A Delsarte–Yudin test of the axes through a cyclic code of length 11 and dimension 6 over GF(3) as a ground state of 1/r on ℝP²¹

N = 729 undirected axes in ℝ²² act as classical particles. Two at an angle θ have the distance r = sin θ. The energy E sums 1/r over all 265356 pairs, and E₀ is its minimum. The candidate is the axes through the sequences of length 11 over GF(3) that obey the linear recurrence with characteristic polynomial z⁶ + 2z⁵ + 2z⁴ + 2z³ + z² + 1, with each symbol replaced by a vertex of an equilateral triangle centred at 0 and the whole vector normalized.

Bounds are rounded outwards (lower ones down, upper ones up). Unlike other decimals, differences from a bound (also as percentages) use its printed value, and shares of the slack are rounded so that they add up.

Words that differ in w places have the inner product 1 − (3/22)w. The code is linear, and listing it gives each word's partners as 132 at w = 5, 132 at w = 6, 330 at w = 8, 110 at w = 9, 24 at w = 11. For axes these inner products are squared.

With t = cos²θ, a pair has f(t) = 1/(1 − t)^(1/2). The zonal polynomials of ℝP²¹ are P₁ = (22t − 1)/21, P₂ = (208t² − 48t + 1)/161, P₃ = (1456t³ − 728t² + 78t − 1)/805, … Decimals are calculated from unrounded values, and then rounded.
t | partners n | f | P₁ | P₂ | P₃
1/121 | 330 | 1.00415802 | −3/77 | 9041/2357201 | −0.00050220
4/121 | 132 | 1.01695036 | −1/77 | −5263/2357201 | 0.0010379
25/484 | 110 | 1.02687206 | 1/154 | −0.0057416 | 0.0015991
49/484 | 132 | 1.05481926 | 9/154 | −0.010731 | 0.0011750
1/4 | 24 | 1.15470054 | 3/14 | 2/161 | −17/3220
So E/N = ½ Σ n f = 372.75724. The candidate's structure factors S_k = 1 + Σ n P_k are S₁ = 0, S₂ = 47385/214291, S₃ = 1.1756, so it's a 1-design. Any configuration's S_k are sums of squares, and for h = Σ c_k P_k,
2E/N = 729c₀ − h(1) + Σ n (f − h) + Σ_(k≥1) c_k S_k.
A bound needs h ≤ f and c₁, c₂, … ≥ 0.

In an ideal 2-design, the 728 partners would have Σt = 707/22, Σt² = 553/176. Radau quadrature puts them at 0 and the root of 808t − 79, that is at 0, 0.0978, with weights 399.31, 328.69. Let h touch f nearby. The divided differences of f at 0, 1/10, 1/10 are
order 0: 1, 1.05409255, 1.05409255
order 1: 0.540925534, 0.585606974
order 2: 0.446814402
Newton's products expand as
t = 1/22 + (21/22) P₁
t(t − 1/10) = 1/880 + (357/2860) P₁ + (161/208) P₂
So h = 1.02509527 + 0.572111695 P₁ + 0.345851532 P₂. The slack f − h = t(t − 1/10)² f⁽³⁾(ξ)/6 is nonnegative, like every derivative of f. Hence E₀/N ≥ (729c₀ − h(1))/2 ≈ (729 × 1.02509527 − 1.9430585)/2, and
372.6756 ≤ E₀/N ≤ 372.7573.

These bounds differ by 0.0817, which is 18% of the 0.454 saved over random positions. Of the slack, 5.3% comes from t = 1/121, 4.7% from t = 4/121, 3.2% from t = 25/484, under 0.1% from t = 49/484, 39.9% from t = 1/4 and 46.9% from S₂.

Lower degrees give 372.31 (degree 1, contacts at 0.044).